Ground state of 13 particles with the Coulomb repulsion 1/r on a ring torus

13 identical classical particles lie on the torus (ρ − 1.5)² + z² = 1 (ρ is the distance from the z axis). Each of the 78 pairs adds v = 1/r, with r the straight-line distance. Enclose the lowest energy E₀ over all configurations.

Bounds are rounded outwards (lower ones down, upper ones up). Gaps come from the printed bounds.

The tangent in r² at r = 3.68 gives v ≥ 0.4076 − 0.010033r² (rounded outwards). All points lie in a ball of squared radius 6.25, so Σ_pairs r² ≤ 1056.25, and E₀ ≥ 21.19. A regular 13-gon at ρ = 2.5 has the distances 1.197, 2.324, 3.316, 4.115, 4.675, 4.964. Unrounded, they give v = 0.836, 0.430, 0.302, 0.243, 0.214, 0.201, so E₀ ≤ 28.94.

The best of 600 numerical descents (point group C2), with its particles grouped by place on the meridian, and with distances and energies from the unrounded positions:
particles | ρ | z | azimuths φ (°) | nearest r | Σv within
6 | 2.14 to 2.38 | 0.48 to 0.77 | 0 84 148 201 258 312 | 1.61 to 1.7 | 5.010
1 | 2.5 | 0 | 35 | 1.642 | 0
6 | 2.14 to 2.38 | −0.77 to −0.48 | 71 119 173 229 283 347 | 1.61 to 1.7 | 5.010
Pairs between rows add 2.076 (1 with 2), 13.042 (1 with 3), 2.076 (2 with 3). The total, verified and rounded up, gives E₀ ≤ 27.214.

Let K(x, x′) = Σ_m K_m(s, s′) cos m(φ − φ′), s being the place on the meridian. If each K_m is a positive semidefinite form in a few functions of s, then Σ_ij K, with i = j included, is a sum of squares. Subtracting it and sharing the one-body terms among the pairs gives E₀ ≥ 78 min [v − 2K(x, x′) + W(x) + W(x′)] with W = −K(x, x)/12. With functions adapted to the trial configuration above, a semidefinite program picks K at sampled positions, and the minimum is then bounded rigorously on small cells that cover all positions. Its dual, the relaxed optimum, is a pair distribution that no configuration need have. The table gives its (uncertified) particle count and mean z in zones cut midway between the rows above, omitting zones with under 0.01 and merging neighbours whose means nearly coincide. Gaps are relative to 13a|v′(a)| = 7.93, with a = 1.64 the median nearest distance.
functions for m = 0, 1, … | relaxed optimum | lower bound | gap | seconds
4 1 1 | 0.06 at 0.39, 12.91 at ≈0, 0.03 at −0.54 | 24.10 | 39% | 4.8
4 3 2 1 | 0.04 at 0.47, 12.94 at ≈0, 0.02 at −0.53 | 25.88 | 17% | 4.4
6 5 3 3 2 1 | 6.55 at 0.62, 0.02 at 0.04, 6.43 at −0.63 | 27.066 | 1.9% | 5.8
8 7 5 5 4 3 2 2 1 | 6.49 at 0.66, 0.01 at −0.02, 6.5 at −0.66 | 27.158 | 0.71% | 7.2
12 11 9 7 6 5 5 4 3 2 2 1 | 6.5 at 0.66, 6.5 at −0.66 | 27.161 | 0.67% | 8.9

Of the best kernel's gap of 0.053 (with shares from unrounded values), 22% is the trial's Σ_ij K, led by m = 2 (11%) and m = 3 (3%). Passing from sampled positions to whole cells loses 8%, and the rest is pairs above the minimum.

In all, 27.161 ≤ E₀ ≤ 27.214, a gap of 0.67% against the tangent's 76%.